Delsarte–Yudin bounds for 38 particles on the sphere S² with the long-range repulsion −√r

N = 38 classical particles lie on the unit sphere in ℝ³, and r is the chord between two. The energy E sums −√r over all 703 pairs, and E₀ is its minimum.

Bounds are rounded outwards (lower ones down, upper ones up). Gaps come from the printed bounds, and shares of the gap are rounded so that they add up.

With t = x·y = 1 − r²/2, a pair has f(t) = −(2 − 2t)^(1/4). The zonal polynomials of S² are P₁ = t, P₂ = (3t² − 1)/2, P₃ = (5t³ − 3t)/2, P₄ = (35t⁴ − 30t² + 3)/8, P₅ = (63t⁵ − 70t³ + 15t)/8, P₆ = (231t⁶ − 315t⁴ + 105t² − 5)/16, P₇ = (429t⁷ − 693t⁵ + 315t³ − 35t)/16, … By the addition theorem, each structure factor S_k = 1 + (1/19) Σ_pairs P_k(t) is a sum of squares. For h = Σ c_k P_k,
E = 722 c₀ − 19 h(1) + Σ_pairs (f − h) + 19 Σ_(k≥1) c_k S_k,
so E₀ ≥ 722 c₀ − 19 h(1) if h ≤ f and c₁, c₂, … ≥ 0.

Where should h touch f? The uniform moments are ⟨t^j⟩ = 0, 1/3, 0, 1/5, 0, 1/7, 0, 1/9, 0, … If S₁ to S_m vanished, a particle's 37 partners would have Σ t^j = 38⟨t^j⟩ − 1 = −1, 35/3, −1, 33/5, −1, 31/7, −1, 29/9, −1, … up to j = m. Rule m, the Gauss or Radau quadrature for these sums, puts w partners at each root t of a polynomial. As f's derivatives are nonnegative, its Hermite interpolant there is an h ≤ f. Each has c_k ≥ 0, and proves E₀ ≥ 19 Σ w f. The last column is the rule's own 1 + Σ w P_(m+1)(t), which no real configuration can make negative. The table skips some m, and its entries are calculated from the unrounded t and w.
m | polynomial | t (w) | f(t) | lower bound | S_(m+1)
1 | 37t + 1 | −1/37 (37) | −1.197 | −841.7 | −17
2 | (t + 1)(27t − 8) | −1 (9.23), 8/27 (27.77) | −1.414, −1.089 | −822.7 | −19
3 | 51t² + 3t − 16 | −0.590 (18.42), 0.531 (18.58) | −1.335, −0.9839 | −814.72 | −13
4 | (t + 1)(40t² − 13t − 8) | −1 (4.08), −0.313 (18.84), 0.638 (14.08) | −1.414, −1.273, −0.9222 | −812.08 | −13
7 | 385t⁴ + 70t³ − 300t² − 30t + 27 | −0.869 (6.25), −0.375 (11.76), 0.273 (11.9), 0.789 (7.09) | −1.390, −1.288, −1.098, −0.8064 | −809.759 | −6.6
8 | (t + 1)(567t⁴ − 112t³ − 378t² + 48t + 27) | −1 (1.41), −0.740 (7.89), −0.224 (11.11), 0.357 (10.32), 0.804 (6.28) | −1.414, −1.366, −1.251, −1.065, −0.7912 | −809.6387 | −5.2
9 | 819t⁵ + 315t⁴ − 770t³ − 210t² + 135t + 15 | −0.917 (3.98), −0.590 (8.14), −0.101 (9.98), 0.412 (9.07), 0.812 (5.83) | −1.399, −1.335, −1.218, −1.042, −0.7830 | −809.5927 | −1.5
10 | (t + 1)(462t⁵ + 105t⁴ − 420t³ − 70t² + 70t + 5) | −1 (0.7), −0.861 (4.49), −0.533 (7.81), −0.069 (9.48), 0.422 (8.76), 0.813 (5.76) | −1.414, −1.389, −1.323, −1.209, −1.037, −0.7818 | −809.5874 | 5.2
At m = 11, 231t⁶ + 693t⁵ − 630t³ − 105t² + 105t + 10 has a root outside (−1, 1). Rule 10 has S₁₂ = 8.5, S₁₃ = −4.8, S₁₄ = −0.27, S₁₅ = 0.49, S₁₆ = 0.28.

For an explicit h of degree 7, round the nodes to −0.9, −0.9, −0.4, −0.4, 0.3, 0.3, 0.8, 0.8 (doubled where h is tangent). Calculated unrounded and shown to 6 decimals, f's divided differences are
order 0: −1.396194, −1.396194, −1.293569, −1.293569, −1.087757, −1.087757, −0.795271, −0.795271
order 1: 0.18371, 0.205251, 0.230994, 0.294016, 0.388485, 0.584973, 0.994088
order 2: 0.043083, 0.051486, 0.090031, 0.134955, 0.392977, 0.818231
order 3: 0.016806, 0.032121, 0.064177, 0.215018, 0.850507
order 4: 0.012763, 0.026713, 0.125701, 0.529574
order 5: 0.011625, 0.058228, 0.336561
order 6: 0.027414, 0.163725
order 7: 0.080183
h = −1.396194 + 0.18371(t + 0.9) + 0.043083(t + 0.9)² + 0.016806(t + 0.9)²(t + 0.4) + 0.012763(t + 0.9)²(t + 0.4)² + 0.011625(t + 0.9)²(t + 0.4)²(t − 0.3) + 0.027414(t + 0.9)²(t + 0.4)²(t − 0.3)² + 0.080183(t + 0.9)²(t + 0.4)²(t − 0.3)²(t − 0.8)
= −1.18974 + 0.297858t + 0.121711t² + 0.061829t³ − 0.017159t⁴ + 0.013532t⁵ + 0.123633t⁶ + 0.080183t⁷
= −1.134939 + 0.367482 P₁ + 0.130209 P₂ + 0.064763 P₃ + 0.034613 P₄ + 0.018166 P₅ + 0.008563 P₆ + 0.002991 P₇.
Here f − h = (t + 0.9)²(t + 0.4)²(t − 0.3)²(t − 0.8)² f⁽⁸⁾(ξ)/40320 ≥ 0, h(1) = −0.508152 and E₀ ≥ −809.78.

Rule 10 violates S₁₃ ≥ 0. Linear programs go further, with h ≤ f proved in interval arithmetic.
degree | k > 10 held at S_k ≈ 0 | nearest shells t (w) with w ≥ 0.01, uncertified | lower bound | next S_k ≤ −0.002 (k ≤ 30) | seconds
13 | 13 | −0.057 (9.16), 0.424 (8.68), 0.813 (5.75) | −809.5867 | S₁₄ = −5.0 | 0.04
14 | 13, 14 | −0.017 (7.56), 0.429 (8.48), 0.814 (5.72) | −809.5857 | S₁₅ = −4.5 | 0.04
15 | 13, 14, 15 | 0.131 (3.45), 0.44 (7.87), 0.814 (5.69) | −809.5842 | S₁₆ = −2.6 | 0.04
16 | 13, 14, 15, 16 | 0.23 (3.2), 0.452 (7.03), 0.815 (5.66) | −809.5834 | S₁₇ = −2.8 | 0.05
30 | 13, 14, 15, 16, 17, 19, 24, 26, 27, 28 | 0.345 (5.02), 0.49 (4.28), 0.815 (5.61) | −809.5817 | – | 0.08

The best of 1000 numerical descents has, numerically, the point group D6d, 4 kinds of site (12 + 12 + 12 + 2) and the Delaunay coordinations 5 (×12), 6 (×26), with t from −1 to 0.838. Its verified energy gives −809.5817 ≤ E₀ ≤ −809.5604. Random positions average −795.35, so the correlation energy (the amount that the upper bound saves) is 14.21. Relative to the correlation energy, the gap is 226% at degree 1, 92% at 2, 36% at 3, 18% at 4, 1.4% at 7, 0.55% at 8, 0.23% at 9, 0.19% at 10, 0.19% at 13, 0.18% at 14, 0.17% at 15, 0.16% at 16 and 0.15% at 30.

Of the remaining gap of 0.0213, Σ (f − h) supplies 49.8% (all shares are uncertified, and from unrounded values). Here the trial's pairs are assigned to the relaxed optimum's nearest shell in t, for the first 7 of 11:
r | partners, relaxed | partners, trial | share of gap
0.608 | 5.61 | 5.68 | 35.5%
1.010 | 4.28 | 4.42 | 4.4%
1.145 | 5.02 | 4.11 | under 0.1%
1.240 | 0.19 | 1.26 | 0.1%
1.451 | 6.51 | 4.42 | 0.2%
1.562 | 2.35 | 4.42 | 0.1%
1.612 | 1.73 | 0.63 | under 0.1%
The S_k supply 50.2%, with 11.3% from those that the next table leaves out. Forbidding P_k at degree 30 adds the last column to the relative gap. A 0 means zero within the solvers' tolerance.
k | c_k | relaxed S_k | trial S_k | share of gap | loss
1 | 0.369 | 0 | 0 | 0% | 1000%
2 | 0.133 | 0 | 3.2×10⁻⁵ | 0.4% | 190%
7 | 0.00583 | 0 | 0.023 | 12.2% | 2.7%
8 | 0.00236 | 0 | 0.0024 | 0.5% | 1.1%
9 | 0.000790 | 0 | 0.23 | 16.1% | 0.32%
10 | 0 | 0.12 | 0.76 | 0% | 0
11 | 0 | 7.2 | 5.9 | 0% | 0
12 | 0 | 2.4 | 2.2 | 0% | 0
13 | 0.000216 | 0 | 0.00080 | under 0.1% | 0.023%
14 | 0.000181 | 0 | 0.60 | 9.7% | 0.021%

No slack term can exceed the gap, so a ground state has every r ≥ 0.33 (by interval bounds on the last f − h; the trial's least is 0.570) and S₁ ≤ 0.0213/(19c₁) ≤ 0.0031, or |Σx| ≤ 0.35.